H at the tip of a cone, m = 1: a lower bound from the local energy, built term by term

An electron moves at distance r from a nucleus of charge 1 fixed at the origin. A hard wall confines it to z ≥ 0.2r. E is the lowest level with angular momentum 1 about the z axis. In atomic units
  H = −∇²/2 + V, with V = −1/r.
A large variational calculation gives E ≈ −0.0445893 (computed), and the continuum for this symmetry starts at 0. The task is to prove a lower bound without a basis set.

The configurations are |z| ≤ r with z ≥ 0.2r. The lowest state is unique and has no nodes beyond those that its symmetry forces, so it is χ times a function of r and z, where χ = x + iy. As ∇²χ = 0, ∇²(χf) = χΔf, where Δf = ∇²f + 2∇χ·∇f/χ. Then
  |∇r|² = 1, |∇z|² = 1, ∇r·∇z = z/r, Δr = 4/r, Δz = 0.

The local energy of φ = χ exp(−S) is
  W = Hφ/φ = V + ΔS/2 − |∇S|²/2.
For any state ψ of this form, integration by parts gives ⟨ψ|H − W|ψ⟩ = ∫|∇ψ − ψ∇φ/φ|²/2 ≥ 0, so E ≥ inf W (Barta's inequality). Here S must be finite inside the region. It may have cusps, but no kink across a surface, which would add a delta function to W. W is concave in the coefficients of S, so optimizing them is a convex problem with one constraint for each configuration, and only a few constraints are active. Adding a multiple of f to S changes W at the rate Δf/2 − ∇S·∇f. It can raise the best bound by at most its coefficient times the sum of these rates, weighted by the active constraints' Lagrange multipliers. Limits are for ε → 0⁺. Where W diverges, the constraint is that its leading coefficient is not negative, and the rates are those of that coefficient. The rates use the printed coefficients. Multipliers and optimized values are only computed. The multipliers add up to 1, apart from those where W diverges, and negligible ones are left out. “Proved” means that W ≥ the bound, with its denominators cleared, was verified rigorously for all configurations by Bernstein subdivision. Proved bounds are rounded down, and the gaps and their percentages come from the bounds and E as printed.

Start with S = αr + β ln(r) + γ ln(z − 0.2r), for which
  W = 3β/(2r²) + (2α − 1)/r − 2γ/(5r(z − 0.2r)) − (25γ² + 26γ)/(50(z − 0.2r)²) + γz/(5r(z − 0.2r)²) − (β/r + α − 0.2γ/(z − 0.2r))²/2 − γz(β/r + α − 0.2γ/(z − 0.2r))/(r(z − 0.2r)).
With γ = −1, β = −0.19 and α = 0.313, E ≥ −0.0491 is proved, which leaves a gap of 0.0045 to the computed E.
At the optimum, the active constraints are:
  (1) r = 17, z = 17 (along +z): multiplier 0.52
  (2) r = 7.2, z = 7.2 (along +z): multiplier 0.48
  (3) r = 20, z = 4 + ε (at the wall, at 78° to +z): ε²W → −0.48γ² − 0.48γ, multiplier 0.059
  (4) r = ε, z = ε (at the origin, along +z): ε²W → −β²/2 − βγ − γ²/2 + 3β/2 − γ, multiplier 0.00023
Constraint (1) lies on z = r, where
  W = (3β − 2γ)/(2r²) + (2α − 1)/r − (β/r + γ/r + α)²/2.

Each new term comes from a scan of simple ones, with constants sized from the variational wave function. Every candidate in turn is added, with all the coefficients roughly optimized, and one is picked by how much of the gap it closes, with a penalty for a long Δf. The other candidates shown are sampled afterwards, favouring those that gain, but leaving out any that beat it or nearly tie. Pairs of the candidates shown are tried too, though some may be skipped. A pair is kept only if it looks clearly better than those tried that include the term picked and have no tiny coefficient. The search also tries dropping a term that it added earlier, or changing any constant in it. These tries are reported only when they are adopted.

Round 1. About 50 candidates are tried for a term δf, including these:
  f = z³/r², Δf = 6z/r² − 14z³/r⁴.
  f = ln(2r − z), Δf = 8/(r(2r − z)) − 5/(2r − z)² + 4z/(r(2r − z)²).
  f = z²/r², Δf = 2/r² − 10z²/r⁴.
  f = ln(r + z), Δf = 2/(r(r + z)).
With all the coefficients optimized again:
  f | rates at (1), (2), (3), (4) | weighted sum | best δ | bound
  z³/r² | −0.48, −0.70, 0, 0 | −0.59 | −0.0089 | −0.0469
  ln(2r − z) | −0.0022, 0.047, 0, 4.7 | 0.022 | 0.29 | −0.0456
  z²/r² | −0.014, −0.077, 0, −4 | −0.045 | −0.13 | −0.0459
  ln(r + z) | −0.013, −0.011, 0, 1.7 | −0.012 | −0.44 | −0.0447
Keep ln(r + z), so that S = αr + β ln(r) + γ ln(z − 0.2r) + δ ln(r + z).
With δ = −0.44, γ = −1, β = 0.096 and α = 0.29903, E ≥ −0.044712 is proved, which leaves a gap of 0.00012.
At the optimum, the active constraints are:
  (1) r = 12.2, z = 7.9 (at 50° to +z): multiplier 0.64
  (2) r = 16.4, z = 10.6 (at 50° to +z): multiplier 0.24
  (3) r = 5.3, z = 3.4 (at 50° to +z): multiplier 0.12
  (4) r = 20, z = 4 + ε (at the wall, at 78° to +z): ε²W → −0.48γ² − 0.48γ, multiplier 0.021

Round 2. About 50 candidates are tried for a term ηf, including these:
  f = r² − z², Δf = 8. It makes εW → −80η² at r = 1/ε, z = 1/ε − 20, so η = 0.
  f = z²/r².
  f = z²/(5 + r)², Δf = 2/(5 + r)² − 16z²/(r(5 + r)³) + 6z²/(5 + r)⁴.
  f = z⁴/r⁴, Δf = 12z²/r⁴ − 28z⁴/r⁶.
With all the coefficients optimized again:
  f | rates at (1), (2), (3), (4) | weighted sum | best η | bound
  z²/r² | 0.0053, 0.0030, 0.030, 0 | 0.0077 | 0.011 | −0.044631
  z²/(5 + r)² | 0.0019, 0.00080, 0.014, 0 | 0.0031 | 0.013 | −0.044684
  z⁴/r⁴ | 0.011, 0.0061, 0.060, 0 | 0.016 | 0.0033 | −0.044664
Keep z²/r², so that S = αr + β ln(r) + γ ln(z − 0.2r) + δ ln(r + z) + ηz²/r².
With η = 0.011, δ = −0.472, γ = −1, β = 0.125 and α = 0.29877, E ≥ −0.044633 is proved, which leaves a gap of 0.000044.
At the optimum, the active constraints are:
  (1) r = 9.5, z = 5.4 (at 55° to +z): multiplier 0.6
  (2) r = 24, z = 24 (along +z): multiplier 0.3
  (3) r = 7, z = 7 (along +z): multiplier 0.1
  (4) r = 20, z = 4 + ε (at the wall, at 78° to +z): ε²W → −0.48γ² − 0.48γ, multiplier 0.016
  (5) r = ε, z = ε (at the origin, along +z): ε²W → −β²/2 − βγ − βδ − γ²/2 − γδ − δ²/2 + 3β/2 − γ + δ/2 − 4η, multiplier 0.00024

Round 3. About 50 candidates are tried for a term ζf, including these:
  f = z²/(5 + r), Δf = 2/(5 + r) − 8z²/(r(5 + r)²) + 2z²/(5 + r)³.
  f = z/(30 + r), Δf = 2z/(30 + r)³ − 6z/(r(30 + r)²).
  f = z⁴/r⁴.
One more from the sample is left out, because its weighted sum of rates is unreliable.
With all the coefficients optimized again:
  f | rates at (1), (2), (3), (4), (5) | weighted sum | best ζ | bound
  z²/(5 + r) | 0.135, −0.291, −0.171, 0, 0 | −0.023 | no gain (meaning under about 1% of what is left to gain)
  z/(30 + r) | 0.0027, −0.0034, −0.0044, 0, 0 | 0.00016 | no gain
  z⁴/r⁴ | 0.022, −0.014, −0.16, 0, −8 | −0.0089 | −0.0053 | −0.044599
Keep z⁴/r⁴, so that S = αr + β ln(r) + γ ln(z − 0.2r) + δ ln(r + z) + ηz²/r² + ζz⁴/r⁴.
With ζ = −0.0054, η = 0.0265, δ = −0.4988, γ = −1, β = 0.15053 and α = 0.298662, E ≥ −0.0445995 is proved, which leaves a gap of 0.000010.
The search went further, but those steps are left out, as each gained little or was not proved.

In all, S = 0.298662r + 0.15053 ln(r) − ln(z − 0.2r) − 0.4988 ln(r + z) + 0.0265z²/r² − 0.0054z⁴/r⁴
gives E ≥ −0.0445995. The gap is 0.23% of the first one, and 0.023% of the binding energy. Optimized, all the terms give −0.0445993, and leaving out one that was added earlier would give:
  without ln(r + z): −0.04538
  without z²/r²: −0.044664